Sums of squares for a spin-½ chain with XZ, ZX, X and Z terms

Each site n ∈ ℤ has a spin ½, with Pauli matrices Xₙ, Yₙ, Zₙ, and

H = Σₙ [XₙZₙ₊₁ + ZₙXₙ₊₁ + 0.5 (Xₙ + Zₙ)].

Bound the ground-state energy per site, e, by writing H as a constant plus squares.

Bounds are rounded outwards (lower ones down, upper ones up), but values after ≈ are rounded to the nearest. Gaps come from the printed numbers.

Term by term, e ≥ −3. Anticommuting terms do better, with a term shared among its translates where that helps: (0.5X₁ + 0.5Z₁)² = 0.5, (0.5X₁Z₂ + 0.5X₂Z₃)² = 0.5 and (0.5Z₁X₂ + 0.5Z₂X₃)² = 0.5, so e ≥ −√0.5 − √0.5 − √0.5 ≥ −2.122.

A square A†A has a nonnegative mean, and a Pauli string's lies in [−1, 1]. Write ≃ for equality once summed over translates.
A = 4 + 3X₂ + 4Z₁X₂ + 2Z₂X₃ has A†A = 45 + 24Z₁ + 24X₂ + 32Z₁X₂ + 16Z₂X₃ ≃ 45 + 24X₁ + 24Z₁ + 48Z₁X₂.
The summand of H is then ≃ (1/48) A†A − 15/16 + X₁Z₂, so e ≥ −15/16 − 1 = −31/16 ≈ −1.9375.

A better choice:
B = 6 + X₂ + Z₂ + 4Z₁X₂ + 4Z₂X₃ has B†B = 70 + 8Z₁ + 12X₂ + 12Z₂ + 8X₃ + 48Z₁X₂ + 48Z₂X₃ ≃ 70 + 20X₁ + 20Z₁ + 96Z₁X₂.
C = 2 + 5X₂ + 4Z₃ − 3iX₁Y₂ + 2X₂Z₃ has C†C = 58 + 36X₂ + 36Z₃ + 30X₁Z₂ + 48X₂Z₃ + 12X₁Z₂Z₃ ≃ 58 + 36X₁ + 36Z₁ + 78X₁Z₂ + 12X₁Z₂Z₃.
D = 6 + X₃ + Z₃ + iX₁Y₂ + 4X₂Z₃ + 4X₃Z₄ has D†D = 71 + 8X₂ + 12X₃ + 12Z₃ + 8Z₄ + 48X₂Z₃ + 48X₃Z₄ − 8X₁Z₂Z₃ ≃ 71 + 20X₁ + 20Z₁ + 96X₁Z₂ − 8X₁Z₂Z₃.
The summand of H is then ≃ 0.0104 B†B + 0.0044 C†C + 0.0066 D†D − 1.4518 + 0.0016 X₁ + 0.0016 Z₁ + 0.0232 X₁Z₂ + 0.0016 Z₁X₂, so e ≥ −1.4518 − 0.0016 − 0.0016 − 0.0232 − 0.0016 = −1.4798.

Matrix-product states of bond dimension χ give e ≤ −1.287 (χ = 2), −1.301 (χ = 4) and −1.303 (χ = 8 to 32). From its unrounded means, the best has ⟨B†B⟩ = 8.0, ⟨C†C⟩ = 8.6 and ⟨D†D⟩ = 6.6. With their weights these contribute 0.083 + 0.038 + 0.044 = 0.165 to its excess of about 0.177 over −1.4798, and the leftover strings the rest. The best product state found has −1.063, which puts the correlation energy at about 0.240. Gaps to −1.303 below are fractions of that.

A semidefinite program finds the best squares built from all strings, of limited length, in a window of sites, with leftover terms of H bounded by their size:

most factors | most sites spanned | window | strings | e ≥ | gap | time
1 | 1 | 4 | 13 | −2.046 | 310% | 0.02 s
1 | 1 | 12 | 37 | −2.045 | 309% | 0.04 s
2 | 2 | 4 | 40 | −1.420 | 49% | 0.04 s
2 | 2 | 10 | 112 | −1.346 | 18% | 0.5 s
2 | 3 | 6 | 100 | −1.354 | 21% | 0.3 s
3 | 3 | 4 | 112 | −1.420 | 49% | 0.2 s
3 | 3 | 6 | 208 | −1.342 | 16% | 3 s
2 | 3 | 10 | 184 | −1.332 | 12% | 3 s

So −1.332 ≤ e ≤ −1.303. The lower bound comes from the row (2, 3, 10), by a separate certificate that is not printed. The row (2, 2, 10) falls from −1.346 to −1.382 when the squares may not use Yₙ anywhere, −1.368 without Zₙ, −1.368 without Xₙ, −1.364 without XₙXₙ₊₁, −1.364 without ZₙZₙ₊₁, −1.348 without YₙXₙ₊₁, −1.348 without ZₙYₙ₊₁ and −1.348 without YₙZₙ₊₁. Other strings, which it uses no more than these, were not tested.

uncertified mean | best row's optimum | trial state
XₙZₙ₊₁ | −0.632 | −0.619
ZₙXₙ₊₁ | −0.632 | −0.619
Xₙ | −0.068 | 0.358
Zₙ | −0.068 | −0.489
XₙZₙ₊₁Zₙ₊₂ | 0.111 | 0.297